Certifying the spin gap of heptafulvene in the Hubbard model

The molecule is C₈H₈, with the SMILES C=C1C=CC=CC=C1. Its eight carbons, numbered in that order, have one π orbital each, and the eight bonds are 1–2–…–8 and 2–8. The Hamiltonian is H = −t Σ hᵢⱼ + U Σ nᵢ↑nᵢ↓, where hᵢⱼ = Σσ (c†ᵢσ cⱼσ + h.c.) hops along a bond. Here t = 1 and U = 1.5, so energies are in units of t.

For eight π electrons in this finite lattice model, E(S) is the lowest energy with total spin S. Which spin lies lowest, and by how much?

Bounds are rounded outwards (lower ones down, upper ones up). Gaps and percentages come from the rounded numbers.

The Hückel levels are −2.091, −1.443, −1.247, −0.216, 0.445, 0.776, 1.802 and 1.974, so eight free electrons close a shell below a gap of 0.661. Atom by atom, the frontier orbitals are (0.70, 0.15, −0.33, −0.22, 0.29, 0.29, −0.22, −0.33) at −0.216 and (0, 0, 0.52, −0.23, −0.42, 0.42, 0.23, −0.52) at 0.445. The odd ring on atoms 2, 3, 4, 5, 6, 7 and 8 puts the graph outside Lieb's theorem. The table has the first four of the five possible spins.

S | multiplets | free electrons | E(S) ≤ (numerical eigenvector)
0 | 1,764 | −9.99 | −7.322
1 | 2,352 | −9.33 | −6.882
2 | 720 | −7.31 | −5.354
3 | 63 | −4.07 | −2.954

The trial states suggest Δ = E(1) − E(0) ≈ 0.440, but a positive lower bound on Δ needs a lower bound on E(1) above −7.322. We minimize ⟨H⟩ over moments for which ⟨A†B⟩ is a positive semidefinite matrix, and verify the dual solution in interval arithmetic. The sector enters as ⟨A†Z⟩ = 0 for Z = Σnᵢ − 8 and the total Sᶻ − S and S⁺, which annihilate a multiplet's top state. Moments are averaged over the symmetry (3↔8, 4↔7, 5↔6). Rung 0 draws A and B from 1, cᵢσ, nᵢ, nᵢ↑nᵢ↓, cᵢ↑cᵢ↓ and the spins Sᵢ, and each later rung adds a family, all together with adjoints, spin-rotated images and i ↔ j.

rung | added | moments | seconds | E(0) ≥ | E(1) ≥ | Δ ≥ | Δ ≤
0 | – | 119 and 214 | 0.2 | −9.893 | −9.267 | −1.945 | 3.011
1 | nᵢ↓cᵢ↑ on the 8 atoms | 164 and 304 | 0.2 | −7.624 | −7.132 | 0.190 | 0.742
2 | Sᶻᵢcⱼ↑ + S⁻ᵢcⱼ↓ on the 8 bonds | 315 and 619 | 0.6 | −7.444 | −7.001 | 0.321 | 0.562
3 | Sᶻᵢcₖ↑ + S⁻ᵢcₖ↓ on the 9 pairs i, k two bonds apart | 590 and 1240 | 2.7 | −7.389 | −6.966 | 0.356 | 0.507
4 | c†ⱼ↓cᵢ↑cᵢ↓ on the 8 bonds | 896 and 1880 | 6.2 | −7.385 | −6.955 | 0.367 | 0.503
5 | c†c and cc on all 28 pairs (the D, Q and G conditions) | 1309 and 3019 | 36 | −7.348 | −6.907 | 0.415 | 0.466
6 | nᵢcⱼ↑ on the 8 bonds | 1661 and 3724 | 52 | −7.341 | −6.902 | 0.420 | 0.459

Rung 1 is the first to prove Δ > 0, and the last bracket is 8.9% as wide as the expected gap. For the other spins, rung 1 without the condition on S⁺ gives E(S) ≥ −5.593 for all S ≥ 2. So the ground state is a singlet, and these bounds put every other spin at least 0.420 higher. Here the sectors are small enough for verified Cholesky factorizations of H − E. With the numerical eigenvectors they give −7.3230 ≤ E(0) ≤ −7.3229 and −6.8827 ≤ E(1) ≤ −6.8826, so 0.4402 ≤ Δ ≤ 0.4404. The differences of each rung's two lower bounds, 0.492, 0.443, 0.423, 0.430, 0.441 and 0.439 from rung 1 on, are only estimates. At rung 4, a rotation-invariant mixture with only ⟨S²⟩ ≥ 2 has 896 moments and gives E(1) ≥ −7.381, a loss of 0.426. Keeping Sᶻ = 1 but dropping the condition on S⁺ gives −6.955, with no loss at these digits.

Some uncertified moments at rung 6, beside the symmetry-averaged trial states', are:

moment | S = 0, optimum | S = 0, trial | S = 1, optimum | S = 1, trial
⟨Sᶻ₁⟩ | 0.000 | 0.000 | 0.303 | 0.303
⟨Sᶻ₂⟩ | 0.000 | 0.000 | −0.052 | −0.054
⟨Sᶻ₃⟩ | 0.000 | 0.000 | 0.230 | 0.234
⟨Sᶻ₄⟩ | 0.000 | 0.000 | 0.011 | 0.007
⟨Sᶻ₅⟩ | 0.000 | 0.000 | 0.134 | 0.134
⟨h₁₂⟩ | 1.517 | 1.530 | 1.216 | 1.224
⟨h₂₃⟩ | 0.827 | 0.820 | 0.999 | 0.998
⟨h₃₄⟩ | 1.505 | 1.521 | 1.043 | 1.041
⟨h₄₅⟩ | 0.974 | 0.964 | 1.409 | 1.426
⟨h₅₆⟩ | 1.461 | 1.477 | 0.862 | 0.849
electrons per orbital at −1.247 | 1.957 | 1.960 | 1.948 | 1.953
electrons per orbital at −0.216 | 1.875 | 1.891 | 0.997 | 0.993
electrons per orbital at 0.445 | 0.086 | 0.072 | 0.985 | 0.993
electrons per orbital at 0.776 | 0.089 | 0.083 | 0.078 | 0.067

For other values of U the first rungs give these lower bounds on Δ.

U | E(0) ≤ | E(1) ≤ | difference | rung 1 | rung 2 | rung 3 | rung 4
1 | −8.129 | −7.627 | 0.502 | 0.371 | 0.437 | 0.459 | 0.465
2 | −6.601 | −6.213 | 0.388 | 0.022 | 0.216 | 0.263 | 0.276
4 | −4.498 | −4.247 | 0.251 | −0.397 | −0.046 | 0.027 | 0.038
8 | −2.567 | −2.427 | 0.140 | −0.474 | −0.120 | −0.044 | −0.038
16 | −1.337 | −1.264 | 0.073 | −0.294 | −0.077 | −0.020 | −0.018